Weighted clusters for the spin-1/2 Heisenberg model on the stacked dice lattice, J = (0.3, 1, 0.6)

Spins 1/2 sit on the infinite stacked dice lattice (identical layers directly above each other). Its 3D cell has three sites (A, B1, B2), and B1(1,0,0) is B1 shifted by (1,0,0) cells. Each cell's nine bonds form three symmetry classes:
class 1, J₁ = 0.3: A–B1, A–B1(1,0,0), A–B1(0,1,0), A–B2, A–B2(−1,0,0), A–B2(0,−1,0) (in a layer, making sheets)
class 2, J₂ = 1: B1–B1(0,0,1), B2–B2(0,0,1) (between layers, making chains)
class 3, J₃ = 0.6: A–A(0,0,1) (between layers, making chains)
H = Σ J Sᵢ·Sⱼ counts each bond once, with ħ = 1. Bound the ground-state energy per site, e.

Bounds are rounded outwards (lower ones down, upper ones up), and a tiny safety margin can shift even round values. Unless stated otherwise, gaps and percentages come from the printed numbers.

Let c₁, c₂, c₃ be the means of ⟨S·S⟩ over each class. Then e = 0.6 c₁ + (2/3)c₂ + 0.2 c₃. Adding angular momenta shows c₁ + 2c₂ ≥ −5/4 on a three-arm star (B1, A, B1(0,0,1), B1(0,0,−1)), 2c₁ + 2c₃ ≥ −3/2 on a four-arm star (A, B1, B2, A(0,0,1), A(0,0,−1)) and 2c₁ + 2c₂ ≥ −3/2 on a four-arm star (B1, A, A(−1,0,0), B1(0,0,1), B1(0,0,−1)). Multiplying by 4/15, 0.1 and 1/15 and summing gives e ≥ −0.5834.

Any state bounds e from above. These repeat a unit along the given cell vectors, perhaps with commuting or disjoint gates on top, so that interval arithmetic can evaluate them on the infinite lattice.
optimized unit | repeated by | e ≤
six unentangled spins | (1,0,0) (0,1,0) (0,0,2) | −0.3666
six spins with 18 commuting gates exp(−iθSᶻSᶻ), one a bond, in local axes | (1,0,0) (0,1,0) (0,0,2) | −0.4641
one 16-site and two 4-site clusters | (1,0,2) (1,0,−2) (1,−2,0) | −0.4416
one 16-site and two 4-site clusters joined by six 4-site gates | (1,0,2) (1,0,−2) (1,−2,0) | −0.4630

For Anderson's cluster bound, spread one cell's total couplings, 1.8 for c₁, 2 for c₂ and 0.6 for c₃, over the matching terms in a cluster, to make an operator W. Averaged over its symmetry copies, ⟨W⟩ = 3e in the ground state, so e ≥ λ/3 for its lowest eigenvalue λ. The weights can be tuned, and other terms added with weights that cancel over equivalent places, since neither changes that average. These are six of 49 clusters tried with tuned weights, each the best trade-off of bound and simplicity in its size range, except III, picked as a weaker contrast:
I, a class-1 bond with four of its eleven neighbours: A, B1, A(0,0,1), A(0,0,−1), B1(0,0,1), B1(0,0,−1)
II, B1 with its five neighbours and two further sites: B1, A, A(−1,0,0), A(0,−1,0), B1(0,0,1), B1(0,0,−1), A(0,0,1), A(0,0,−1)
III, a class-2 bond with its eight neighbours: B1, B1(0,0,1), B1(0,0,−1), B1(0,0,2), A, A(−1,0,0), A(0,−1,0), A(0,0,1), A(−1,0,1), A(0,−1,1)
IV, a class-1 bond with nine of its eleven neighbours: A, B1, B2, A(0,0,1), A(0,0,−1), B1(0,0,1), B1(0,0,−1), B2(−1,0,0), B2(0,−1,0), A(−1,0,0), A(0,−1,0)
V, a class-1 square with nine of its 18 neighbours: A, B1, A(−1,0,0), B2(−1,0,0), B1(0,0,1), B1(0,0,−1), A(0,0,1), A(0,0,−1), A(−1,0,1), A(−1,0,−1), A(−1,1,0), B2(−1,0,1), B2(−1,0,−1)
VI, a class-1 bond with its eleven neighbours and three further sites: A, B1, B2, B2(−1,0,0), B2(0,−1,0), A(−1,0,0), A(0,−1,0), B2(−1,−1,0), A(0,0,1), A(0,0,−1), B1(0,0,1), B1(0,0,−1), B1(1,0,0), B1(0,1,0), B2(0,0,1), B2(0,0,−1)

The table has certified lower bounds on e, with the number of free weights in brackets. The gap is from a row's best bound to the best trial state's energy, relative to that energy's magnitude, 0.4641.
cluster | sites | bonds by class | equal weights | tuned weights | added pair terms | added four-site terms | gap | seconds
I | 6 | 3+2+2 | −0.6529 | −0.6182 (1) | −0.6182 (2) | none free | 33% | <0.1
II | 8 | 5+2+2 | −0.5731 | −0.5395 (2) | −0.5340 (5) | −0.5340 (14) | 15% | 0.3
III | 10 | 6+3+3 | −0.5731 | −0.5569 (1) | −0.5568 (2) | −0.5568 (6) | 20% | 0.3
IV | 11 | 10+2+2 | −0.5993 | −0.5333 (5) | −0.5299 (11) | −0.5297 (53) | 14% | 1
V | 13 | 13+4+4 | −0.5633 | −0.5305 (5) | −0.5201 (16) | not run | 12% | 1
VI | 16 | 16+4+2 | −0.5827 | −0.5287 (9) | −0.5150 (34) | not run | 11% | 36
On VI, tuned weights close 46% of the gap from −0.5827 and added pair terms 12%. The 8 sites of II beat the 10 of III by 0.0228.

Number the sites of V from 1 to 13. Each row's terms share its weight evenly.
for | terms | equal weight | mean in a ground state of that W | tuned weight
c₁ | 1–2, 2–3 | 18/65 | −0.206 | 0.32
c₁ | 1–4, 3–4 | 18/65 | −0.207 | 1.2
c₁ | 4–11 | 9/65 | −0.158 | 0.46
c₁ | 5–7, 5–9, 6–8, 6–10 | 36/65 | −0.325 | −0.02
c₁ | 7–12, 8–13, 9–12, 10–13 | 36/65 | −0.328 | −0.16
c₂ | 2–5, 2–6 | 1 | −0.467 | 0.25
c₂ | 4–12, 4–13 | 1 | −0.458 | 1.75
c₃ | 1–7, 1–8, 3–9, 3–10 | 0.6 | −0.445 | 0.6
Equal weights let c₁ be −0.328 on 7–12 but −0.158 on the equivalent 4–11. Tuning gives these two terms the weights −0.040 and 0.46, and both means become −0.269 in a mixture of the tuned W's lowest states. For total Sᶻ = 1/2, 3/2, 5/2, 7/2, 9/2, W's lowest levels are −1.5913, −1.5766, −1.5473, −1.4681, −1.3383, and no other sector goes below the least of them. With these rounded weights, interval Cholesky factorization proves W ≥ −1.5914, so e ≥ −0.5305.

That optimum still tells apart operators that the lattice makes equivalent. Added terms equalize the sets (a), (b) and (c) in turn, each the best of up to four tried, using seven of the eleven further free weights.
set | added terms | mean just before its turn | weight
(a) | S·S on 1–9, 1–10, 3–7, 3–8 | −0.221 | 0.487
(a) | S·S on 7–11, 8–11, 9–11, 10–11 | −0.329 | −0.487
(b) | S·S on 1–3 | 0.218 | 0.357
(b) | S·S on 1–11, 3–11 | 0.204 | −0.634
(b) | S·S on 7–9, 8–10 | 0.233 | 0.277
(c) | S·S on 1–5, 1–6, 3–5, 3–6 | 0.218 | 0.139
(c) | S·S on 1–12, 1–13, 3–12, 3–13 | 0.224 | 0.876
(c) | S·S on 2–7, 2–8, 2–9, 2–10 | 0.211 | −0.171
(c) | S·S on 4–7, 4–8, 4–9, 4–10 | 0.196 | −0.955
(c) | S·S on 11–12, 11–13 | 0.226 | 0.111
The eight earlier weights are now 0.317, 1.206, 0.448, −0.04, −0.131, 0.234, 1.766, 0.6. With this rounding, W ≥ −1.5607, so e ≥ −0.5203, a gain of 0.0102. With unrounded weights, the three steps bring 30%, 16% and 54% of the gain. The table's −0.5201 comes from a separate certificate, with all 16 free weights tuned to seven decimals.

The best lower bound is the table's entry for VI with added pair terms, whose certificate isn't printed. So −0.5150 ≤ e ≤ −0.4641, which is 0.0975 to 0.1484 below the unentangled state's −0.3666. Quantum Monte Carlo on 1080 sites at temperature 1/40 gives an uncertified −0.4764 ± 0.0001, 76% of the way from the lower bound to the upper.
uncertified mean | optimum of cluster VI | best trial state | difference × coefficient in e
c₁ | −0.2329 | −0.2345 | −0.0010
c₂ | −0.4440 | −0.3841 | 0.0399
c₃ | −0.3958 | −0.3367 | 0.0118
The last column adds up to 0.0507, which differs from cluster VI's gap of 0.0509 owing to rounding.

Retuning cluster V, without added terms, at other values of J₁ gives these bounds, beside its uncertified means:
J₁ | e ≥ | c₁ | c₂ | c₃
−0.3 | −0.5066 | 0.19 | −0.47 | −0.37
−0.1 | −0.4437 | 0.10 | −0.49 | −0.48
0.1 | −0.4460 | −0.12 | −0.49 | −0.48
0.5 | −0.6505 | −0.33 | −0.37 | −0.37
0.7 | −0.7880 | −0.36 | −0.33 | −0.34
1.1 | −1.0892 | −0.39 | −0.26 | −0.30
Used as a trial state at another J₁, the original ground state has energy e + (2c₁)(J₁ − 0.3), which can't be below that row's bound. Since e ≤ −0.4641, J₁ = 1.1 gives c₁ ≥ (−1.0892 + 0.4641)/1.6 ≥ −0.391 and J₁ = 0.1 gives c₁ ≤ (−0.4460 + 0.4641)/(−0.4) ≤ −0.045.